A bound from hypervirial identities for a quartic potential in three dimensions

(a) A particle in three dimensions has H = −∇² + V with V = 9r⁴ − 2r³ + 4r (ħ²/2m = 1). E₀ is its lowest energy. Bound E₀ from below using only the relations between the moments of an eigenstate.
(b) As in (a), with V = 9r⁴ − 9r³ + 4r.

Bounds are rounded outwards (lower ones down, upper ones up). Gaps and percentages come from the rounded numbers as printed.

(a) The ground state has no node, so work among radial states. Here ∇²ψ = ψ″ + 2ψ′/r, with weight r².

In an eigenstate the commutator of H with rⁿ⁺¹ d/dr averages to zero. Eliminating ψ′² by the equation of motion leaves E⟨rⁿ⟩ = ⟨rⁿV + rⁿ⁺¹V′/(2n + 2)⟩ − (n(n − 1)/4)⟨rⁿ⁻²⟩. A combination of these reads E⟨w⟩ = ⟨wU⟩, and if its weight w(r) is positive then E ≥ inf U.

Here
  n = 1: E⟨r⟩ = ⟨18r⁵ − 7r⁴/2 + 5r²⟩
  n = 2: E⟨r²⟩ = ⟨15r⁶ − 3r⁵ + 14r³/3 − 1/2⟩
  n = 3: E⟨r³⟩ = ⟨27r⁷/2 − 11r⁶/4 + 9r⁴/2 − 3r/2⟩
The weight w = r³ − 13r²/8 + 11r/16 = r(r − 13/16)² + 7r/256 gives wU = 27r⁷/2 − 217r⁶/8 + 69r⁵/4 + 67r⁴/32 − 91r³/12 + 55r²/16 − 3r/2 + 13/16, and
  r(16r² − 26r + 11)(U − 41/8) = 216r⁷ − 434r⁶ + 276r⁵ + 67r⁴/2 − 610r³/3 + 753r²/4 − 643r/8 + 13 = (r − 1/2)²[(r − 3/4)²(216r³ + 106r² + 83r/2 + 832/9) + 85r²/72 + 175r/96] + r⁴ + r³/6 ≥ 0
so E₀ ≥ 41/8 > 5.12.

Upper bound. The mean energy of any trial state is at least E₀. The state ψ = e^(−a²r²/2) has ⟨rⁿ⁺²⟩/⟨rⁿ⟩ = (n + 3)/(2a²) and ⟨r⟩ = 2/(√π·a), and kinetic energy 3a²/2. So ⟨H⟩ = 3a²/2 + 135/(4a⁴) − 8/(√π·a³) + 8/(√π·a), which has a minimum near a = 1.90, and a = 15/8 gives E₀ ≤ 675/128 + 1024/375 − 4096/(3375√π) + 64/(15√π) < 9.73.

So 5.12 ≤ E₀ ≤ 9.73, a gap of 48% of the zero-point energy. Numerically (uncertified) E₀ ≈ 9.663. On the same scale the lower bound misses it by 47%, and the upper by 0.69%.

(b) Here
  n = 0: E = ⟨27r⁴ − 45r³/2 + 6r⟩
  n = 1: E⟨r⟩ = ⟨18r⁵ − 63r⁴/4 + 5r²⟩
  n = 2: E⟨r²⟩ = ⟨15r⁶ − 27r⁵/2 + 14r³/3 − 1/2⟩
  n = 3: E⟨r³⟩ = ⟨27r⁷/2 − 99r⁶/8 + 9r⁴/2 − 3r/2⟩
The weight w = r³ − 12r²/5 + 7r/5 + 1/10 = r(r − 5/4)² + (1/10)(r − 1)² + 3r/80 gives wU = 27r⁷/2 − 387r⁶/8 + 288r⁵/5 − 297r⁴/20 − 269r³/20 + 7r² − 9r/10 + 6/5, and
  (10r³ − 24r² + 14r + 1)(U − 3) = 135r⁷ − 1935r⁶/4 + 576r⁵ − 297r⁴/2 − 329r³/2 + 142r² − 51r + 9 = (r − 3/5)²[(1225/36)(r − 6/7)² + 135r³(r − 3/2)² + (333/4)r²(r − 1)² + 109r³/36 + 239r²/18] + 46r⁵/45 + 4597r⁴/900 ≥ 0
so E₀ ≥ 3.

Upper bound. The state ψ = e^(−a²r²/2) has ⟨rⁿ⁺²⟩/⟨rⁿ⟩ = (n + 3)/(2a²) and ⟨r⟩ = 2/(√π·a), and kinetic energy 3a²/2. So ⟨H⟩ = 3a²/2 + 135/(4a⁴) − 36/(√π·a³) + 8/(√π·a), which has a minimum near a = 1.63, and a = 5/3 gives E₀ ≤ 25/6 + 2187/500 − 972/(125√π) + 24/(5√π) < 6.87.

So 3.00 ≤ E₀ ≤ 6.87, a gap of 58% of the zero-point energy. Numerically (uncertified) E₀ ≈ 6.722. On the same scale the lower bound misses it by 55%, and the upper by 2.2%.